A wire with three sharp bends

A hard-walled strip of width 1 has mitred corners. Its centre line comes from infinity, turns 60° left at A, runs 2, turns 120° right at B, runs 1.5, turns 60° left at C, and goes on for ever. Bound the eigenvalues λₙ of −∇² below the continuum's edge π².

Bounds are rounded outwards (lower ones down, upper ones up). Gaps and binding energies come from the printed numbers.

A 60° sector of radius 2 fits into the outer corner at B, out to the inner corner. The first zero of J₃ is below 6.381, so λ₁ ≤ (6.381/2)² ≤ 10.18, too high to show binding.

Let the two leads start 1/4 beyond the first and last inner corners. Cut each lead off. A hard wall at the cut raises the levels. A Robin wall with the coefficient κ = √(t − ε), where t is that lead's threshold, can only lower any level that lies below the energy ε. With ε at the edge, finite elements (Lehmann–Goerisch from below, Ritz from above) bracket the count:

lead kept, in widths | Robin levels ≥ | hard levels ≤ | count | time
0 | 7.741, 9.802, 10.81 | 7.941, 12.10 | 1 to 2 | 0.9 s
1/2 | 7.815, 9.828, 10.43 | 7.865, 10.92 | 1 to 2 | 0.3 s
3/2 | 7.836, 9.844, 10.13 | 7.842, 10.23 | 1 to 2 | 0.2 s

Putting ε at each level gives the lower bounds below, and trial tails that decay at the rate κ give the upper ones. Binding is the edge minus the upper bound.

n | κ | lower | upper | binding/edge | gap/binding
1 | 1.424 | 7.83962 | 7.84003 | 20.6% | 0.020%
2 | 0.0576 | 9.86612 | 9.86628 | 0.034% | 4.8%

So exactly two levels lie below the edge, and the hard walls miss one. By the same method, a lone bend has its lowest level in [9.7195, 9.7199] at 60° and [7.9131, 7.9186] at 120°. So by the upper bounds λ₁ binds 1.04 times as strongly as the sharpest bend alone. The table gives the trial probabilities (uncertified).

n | AB | BC | both ends
1 | 47.5% | 47.8% | 4.7%
2 | 4.1% | 1.1% | 94.8%